Ground-state phase diagram of the hard-core lattice gas on the flattened diamond lattice

The infinite flattened diamond lattice has sites (0,0,0), (1,1,1), repeated with periods (0,0,4), (2,0,2) and (0,2,2), with metric R² = 7x² + 7y² + z². Each site has an occupation n = 0 or 1, and H = Σ V nᵢnⱼ − Σ μ nᵢ, counting each pair once, with couplings labelled by symmetry class. No two particles may form a pair of class 1.

class | R² | example | pairs per site
1 | 15 | (0,0,0) to (1,1,1) | 2
2 | 16 | (0,0,0) to (0,0,4) | 1
3 | 23 | (0,0,0) to (−1,1,3) | 2
4 | 32 | (0,0,0) to (2,0,2) | 4

Bound the ground-state energy per site, E₀, for all real V₂, V₃, V₄ and μ.

With spatial averages θ = ⟨n⟩ and P = ⟨nᵢnⱼ⟩, the energy per site is E = −μθ + V₂P₂ + 2V₃P₃ + 4V₄P₄. An inequality that holds in every state of a small cluster can be averaged over all the cluster's symmetry images. That makes it a linear constraint on these moments in any configuration, periodic or not. Below, a, b, c, … are the values on a cluster's sites, in order, and brackets give the classes of their pairs.

On the triangle a (0,0,0), b (1,1,1), c (0,0,4) [ab excluded; ac in class 2; bc in 3], the integer N = a+b−c has ⟨N⟩ = θ and ⟨N²⟩ = 3θ − 2P₂ − 2P₃, so N(N−1) ≥ 0 gives L₁ = θ − P₂ − P₃ ≥ 0.
On the triangle a (2,0,−2), b (0,0,0), c (1,1,1) [bc excluded; ac in 3; ab in 4], (b+c−a)(b+c−a−1) ≥ 0 gives L₂ = θ − P₃ − P₄ ≥ 0.
On (0,0,0), (2,0,2), (0,0,4) [ac in 2; ab, bc in 4], (a−b+c)(a−b+c−1) ≥ 0 gives L₃ = θ + P₂ − 2P₄ ≥ 0.
On the tetrahedron a (1,−1,−1), b (0,0,0), c (1,1,1), d (2,0,2) [ab, bc, cd excluded; ad in 3; ac, bd in 4], N = a+b+c+d has ⟨N⟩ = 4θ and ⟨N²⟩ = 4θ + 2P₃ + 4P₄, so (N−1)(N−2) ≥ 0 gives L₄ = 1 − 4θ + P₃ + 2P₄ ≥ 0.
On the tetrahedron a (0,0,0), b (1,1,1), c (−1,1,3), d (0,0,4) [ab, cd excluded; ad in 2; ac, bd in 3; bc in 4], N = a+b+c+d has ⟨N⟩ = 4θ and ⟨N²⟩ = 4θ + 2P₂ + 4P₃ + 2P₄, so (N−1)(N−2) ≥ 0 gives L₅ = 1 − 4θ + P₂ + 2P₃ + P₄ ≥ 0.
On a (0,0,0), b (1,1,1), c (2,0,2), d (1,−1,3), e (0,0,4) [ab, bc, cd, de excluded; ae in 2; ad, be in 3; ac, bd, ce in 4], N = a+b+c+d+e has ⟨N⟩ = 5θ and ⟨N²⟩ = 5θ + 2P₂ + 4P₃ + 6P₄, so (N−1)(N−2) ≥ 0 gives L₆ = 1 − 5θ + P₂ + 2P₃ + 3P₄ ≥ 0.

These, with the obvious P₂ ≥ 0, P₃ ≥ 0 and P₄ ≥ 0, enclose a polytope with 8 vertices. As E is linear, its least value at a vertex bounds E₀ from below.

vertex | k with Lₖ = 0 | θ | P₂ | P₃ | P₄ | E
I | 1, 2, 3, 4, 5 | 1/2 | 1/2 | 0 | 1/2 | (V₂ + 4V₄ − μ)/2
II | 1, 2, 3 | 0 | 0 | 0 | 0 | 0
III | 1, 4, 6 | 1/4 | 1/4 | 0 | 0 | (V₂ − μ)/4
IV | 4, 5, 6 | 1/3 | 1/6 | 0 | 1/6 | (V₂ + 4V₄ − 2μ)/6
V | 1, 2, 4, 6 | 1/3 | 0 | 1/3 | 0 | (2V₃ − μ)/3
VI | 2, 3, 4, 5, 6 | 2/5 | 0 | 1/5 | 1/5 | (2V₃ + 4V₄ − 2μ)/5
VII | 6 | 1/5 | 0 | 0 | 0 | −μ/5
VIII | 3, 5, 6 | 2/7 | 0 | 0 | 1/7 | (4V₄ − 2μ)/7

Periodic structures realize these:
I: particles only where x ≡ 1 mod 2 (2-site cell, space group I-4m2).
II: the empty lattice.
III: particles only where z ≡ 0 mod 4 (4-site cell, space group P-4m2).
IV: particles only where z ≡ 0, 2 mod 6 (6-site cell, space group I-4m2).
V: particles only where z ≡ 0 mod 3 (6-site cell, space group I4₁/amd).
VI: particles only where z ≡ 0, 2 mod 5 (10-site cell, space group I4₁/amd).
VII: particles only where z ≡ 0 mod 5 (10-site cell, space group I4₁/amd).
VIII: particles only where z ≡ 0, 2 mod 7 (14-site cell, space group I4₁/amd).

As all 8 are realized, the bound is always exact. A realized vertex is a ground state wherever no adjacent vertex (in brackets) is lower, for example:
VI: 5V₂ + 12V₄ ≥ 4V₃ + μ (I), μ ≥ V₃ + 2V₄ (II), 5V₂ + 2μ ≥ 12V₃ + 4V₄ (IV), 4V₃ + μ ≥ 12V₄ (V), 2μ ≥ 7V₃ + 4V₄ (VIII).
VII: μ ≥ 0 (II), 5V₂ ≥ μ (III), 5V₃ ≥ μ (V), 20V₄ ≥ 3μ (VIII).
VIII: 7V₂ + 20V₄ ≥ 3μ (I), μ ≥ 2V₄ (II), 7V₂ + 4V₄ ≥ 2μ (IV), 7V₃ + 4V₄ ≥ 2μ (VI), 3μ ≥ 20V₄ (VII).

The last table starts from the box in which each moment has its own range, and admits the Lₖ by cluster size. It counts the region's vertices and those that a structure realizes. The searches whose results were kept took 0.02 s, with candidate clusters and inequalities already listed.

inequalities | vertices | realized | relative volume
none | 16 | 1 | 1150
up to 3 sites | 7 | 1 | 84.0
up to 4 sites | 7 | 6 | 1.07
up to 5 sites | 8 | 8 | 1.00